A particle in a wavy disc with the harmonics 1, 2 and 6

A hard wall follows (0.8ρ cos t, ρ sin t), with ρ = 1 + 0.2 cos t + 0.1 cos 2t + 0.05 cos 6t. Bound the lowest eigenvalue λ of the continuum −∇² inside.

Bounds, including those on the sums u and v, are rounded outwards (lower ones down, upper ones up). Percentages come from the printed bounds.

The area is 0.821π, so Faber–Krahn gives λ ≥ 7.044. In polar coordinates, these two sums solve −∇²ψ = k²ψ exactly, for k = 2.59 and 2.75:

u = J₀(2.59r) + 0.48 J₁(2.59r) cos θ − 0.04 J₂(2.59r) cos 2θ − 0.11 J₃(2.59r) cos 3θ + 0.55 J₄(2.59r) cos 4θ − 1.3 J₅(2.59r) cos 5θ + 13 J₆(2.59r) cos 6θ
v = J₀(2.75r) + 0.52 J₁(2.75r) cos θ + 0.08 J₂(2.75r) cos 2θ − 0.23 J₃(2.75r) cos 3θ + 0.33 J₄(2.75r) cos 4θ − 0.72 J₅(2.75r) cos 5θ + 7.8 J₆(2.75r) cos 6θ

Along the part of the wall that symmetry doesn't repeat, with each term rounded to three decimals and left out if that gives zero:

t | r, θ | u on the wall | v on the wall
0° | 1.080, 0.0° | −0.184 + 0.197 − 0.019 − 0.030 + 0.058 − 0.042 + 0.102 = 0.082 | −0.250 + 0.182 + 0.039 − 0.070 + 0.042 − 0.030 + 0.084 = −0.003
15° | 1.043, 18.5° | −0.143 + 0.201 − 0.015 − 0.016 + 0.014 + 0.002 − 0.030 = 0.013 | −0.212 + 0.191 + 0.031 − 0.037 + 0.010 + 0.001 − 0.025 = −0.041
30° | 1.002, 35.8° | −0.095 + 0.184 − 0.006 + 0.008 − 0.037 + 0.030 − 0.055 = 0.029 | −0.167 + 0.179 + 0.012 + 0.018 − 0.027 + 0.022 − 0.046 = −0.009
45° | 1.034, 51.3° | −0.132 + 0.135 + 0.004 + 0.025 − 0.046 + 0.008 + 0.049 = 0.043 | −0.202 + 0.128 − 0.008 + 0.058 − 0.033 + 0.006 + 0.041 = −0.010
60° | 1.049, 65.2° | −0.150 + 0.088 + 0.012 + 0.027 − 0.008 − 0.030 + 0.074 = 0.013 | −0.219 + 0.083 − 0.025 + 0.064 − 0.006 − 0.022 + 0.062 = −0.063
75° | 0.953, 77.9° | −0.033 + 0.051 + 0.016 + 0.014 + 0.026 − 0.021 − 0.015 = 0.038 | −0.107 + 0.051 − 0.034 + 0.033 + 0.019 − 0.015 − 0.013 = −0.066
90° | 0.850, 90.0° | 0.110 + 0.016 + 0.026 − 0.027 = 0.125 | 0.035 − 0.034 + 0.019 − 0.023 = −0.003
105° | 0.851, 102.1° | 0.108 − 0.056 + 0.014 − 0.011 + 0.018 + 0.012 − 0.008 = 0.077 | 0.034 − 0.058 − 0.031 − 0.026 + 0.013 + 0.009 − 0.007 = −0.066
120° | 0.859, 114.8° | 0.097 − 0.111 + 0.010 − 0.018 − 0.004 + 0.012 + 0.024 = 0.010 | 0.023 − 0.115 − 0.022 − 0.042 − 0.003 + 0.009 + 0.020 = −0.130
135° | 0.777, 128.7° | 0.216 − 0.173 + 0.003 − 0.013 − 0.017 − 0.002 + 0.010 = 0.024 | 0.145 − 0.183 − 0.007 − 0.031 − 0.013 − 0.002 + 0.008 = −0.083
150° | 0.706, 144.2° | 0.323 − 0.226 − 0.004 − 0.003 − 0.011 − 0.006 − 0.008 = 0.065 | 0.257 − 0.244 + 0.009 − 0.008 − 0.008 − 0.004 − 0.007 = −0.005
165° | 0.728, 161.5° | 0.290 − 0.265 − 0.010 + 0.007 + 0.004 − 0.004 = 0.022 | 0.223 − 0.284 + 0.023 + 0.017 + 0.003 − 0.003 = −0.021
180° | 0.760, 180.0° | 0.242 − 0.278 − 0.014 + 0.014 + 0.018 + 0.008 + 0.014 = 0.004 | 0.172 − 0.296 + 0.030 + 0.033 + 0.013 + 0.006 + 0.012 = −0.030

A fine grid with a bound on the second derivative proves u ≥ 0.0035 and v ≤ −0.0012 on the whole wall. As v(0) = 1, a nodal domain of v lies inside, so λ ≤ 2.75² = 7.5625. If u were negative somewhere inside, that nodal domain would have the level 2.59², and so by Faber–Krahn an area of at least 0.8621π. The area 0.821π is too small. So u is positive, and by Barta λ ≥ 2.59² = 6.7081, which falls short of the first bound. Linear programs for the coefficients, which must leave a margin for the gaps in the grid, give:

highest order | lower | upper | gap/upper | time
0 | 4.9 | 11.7 | 58% | 0.1 s
1 | 6.15 | 8.01 | 23% | 0.2 s
2 | 6.26 | 7.80 | 20% | 0.2 s
4 | 6.49 | 7.73 | 16% | 0.4 s
7 | 7.03 | 7.31 | 3.8% | 0.6 s
11 | 7.09 | 7.25 | 2.2% | 0.8 s
17 | 7.142 | 7.199 | 0.79% | 1.5 s

The best lower bound, 7.142, beats Faber–Krahn by 1.4%.